The magnetization curve of the spin-1 Heisenberg J₁–J₂ chain with single-ion anisotropy and biquadratic exchange

Each site n ∈ ℤ has a spin Sₙ of length 1 (ħ = 1), and

H = H₀ − h Sᶻ_total, with H₀ = Σₙ [Sₙ·Sₙ₊₁ + Sₙ·Sₙ₊₂ + (Sᶻₙ)² + 0.2 (Sₙ·Sₙ₊₁)²].

Bound M, the ground state's Sᶻ per site, for h ≥ 0.

Bounds on energies, M and h are rounded outwards (lower ones down, upper ones up). Widths come from the printed bounds.

Let e(h) be the ground-state energy per site. At h = 4.2, the translates of

K = 0.5 S₁·S₂ + 0.5 S₂·S₃ + S₁·S₃ + 0.48 (Sᶻ₁)² + 0.04 (Sᶻ₂)² + 0.48 (Sᶻ₃)² + 0.1 (S₁·S₂)² + 0.1 (S₂·S₃)² − 1.84 Sᶻ₁ − 0.52 Sᶻ₂ − 1.84 Sᶻ₃

add up to H. The lowest sectors of K begin at −2.126 for total Sᶻ = 0 (7 states), −(57 + 2√629)/50 ≈ −2.1432 for 1 (6), −2.14 for 2 (3) and −1 for 3 (1). So e(4.2) ≥ −2.144.

Below, L ≤ e comes in the same way from clusters of up to seven spins, with optimized weights. These are separate certificates, which are not printed, and L(4.2) = −1.872 improves on the bound from K. A matrix-product state with ⟨H₀⟩ ≤ ε and magnetization m (both rounded safely) gives e ≤ U = ε − hm, rounded up. Reversing all spins shows that M ≥ 0 for h > 0. A ground state at h is a trial state at h′, so (h′ − h)M ≤ U(h) − L(h′), and the best h′ on each side gives the last column. A cluster certificate proves M = 1 for h > 7.251.

h | ε | m | U | L | proved M
0 | −0.655 | 0 | −0.655 | −0.774 | within ±0.17
0.6 | −0.621 | 0.0736 | −0.6651 | −0.786 | 0 to 0.25
1.2 | −0.5475 | 0.1666 | −0.7474 | −0.855 | 0 to 0.32
1.8 | −0.4126 | 0.25 | −0.8626 | −0.96 | 0.06 to 0.38
2.4 | −0.2256 | 0.3333 | −1.0255 | −1.12 | 0.14 to 0.46
3 | −0.2256 | 0.3333 | −1.2255 | −1.317 | 0.22 to 0.54
3.6 | 0.3061 | 0.5 | −1.4939 | −1.572 | 0.31 to 0.61
4.2 | 0.3692 | 0.5151 | −1.7942 | −1.872 | 0.39 to 0.68
4.8 | 0.834 | 0.6199 | −2.1415 | −2.214 | 0.47 to 0.74
5.4 | 1.0611 | 0.6666 | −2.5385 | −2.599 | 0.55 to 0.80
6 | 1.5232 | 0.75 | −2.9768 | −3.02 | 0.63 to 0.86
6.6 | 2.0634 | 0.837 | −3.4608 | −3.493 | 0.73 to 0.92
7.2 | 2.938 | 0.9637 | −4.0006 | −4.0072 | 0.84 to 0.999
7.8 | 3.2 | 1 | −4.6 | −4.6 | 1

The trial states stay at m ≈ 1/3 (1/3 of saturation) from h = 2.4 to 3, but with U − L up to 0.0945 there, M is held only loosely. The trial state at h = 2.4 has, averaged over n, ⟨Sₙ·Sₙ₊₁⟩ = −0.134, ⟨Sₙ·Sₙ₊₂⟩ = −0.867, ⟨(Sᶻₙ)²⟩ = 0.505 and ⟨(Sₙ·Sₙ₊₁)²⟩ = 1.352.

At h = 3, the rows 1.8 and 4.2 give (−0.96 + 1.2255)/1.2 ≤ M ≤ (−1.2255 + 1.872)/1.2. That interval depends on the cluster as follows. The row S₁S₂S₃ beats the −2.144 of K on the same cluster, because K has simple weights in place of the optimal ones.

cluster | L(1.8) | L(4.2) | M(3) | width, as a part of saturation | time
S₁S₂S₃ | −1.314 | −2.142 | 0 to 0.77 | 77% | 0.07 s
S₁…S₄ | −1.208 | −2.119 | 0.01 to 0.75 | 74% | 0.1 s
S₁…S₅ | −1.032 | −1.919 | 0.16 to 0.58 | 42% | 0.4 s
S₁…S₆ | −0.999 | −1.898 | 0.18 to 0.57 | 39% | 2 s
up to 7 spins | −0.96 | −1.872 | 0.22 to 0.54 | 32% | 4 s

The rounded table can't prove an exactly flat plateau, but it limits how wide one can be. A state of magnetization M has ⟨H₀⟩ ≥ L + hM for every row of the first table. To be a ground state it must lie at or below every trial energy, which is possible only between the fields listed here for chosen values of M.

M | ⟨H₀⟩ ≥ | lowest h | highest h
0 | −0.774 | 0 | (−0.5475 + 0.774)/0.1666 ≤ 1.36
1/3 | −0.317 | (−0.317 + 0.5475)/(1/3 − 0.1666) ≥ 1.38 | (0.3061 + 0.317)/(0.5 − 1/3) ≤ 3.74
1/2 | 0.228 | (0.228 + 0.2256)/(0.5 − 0.3333) ≥ 2.72 | (1.0611 − 0.228)/(0.6666 − 0.5) ≤ 5.01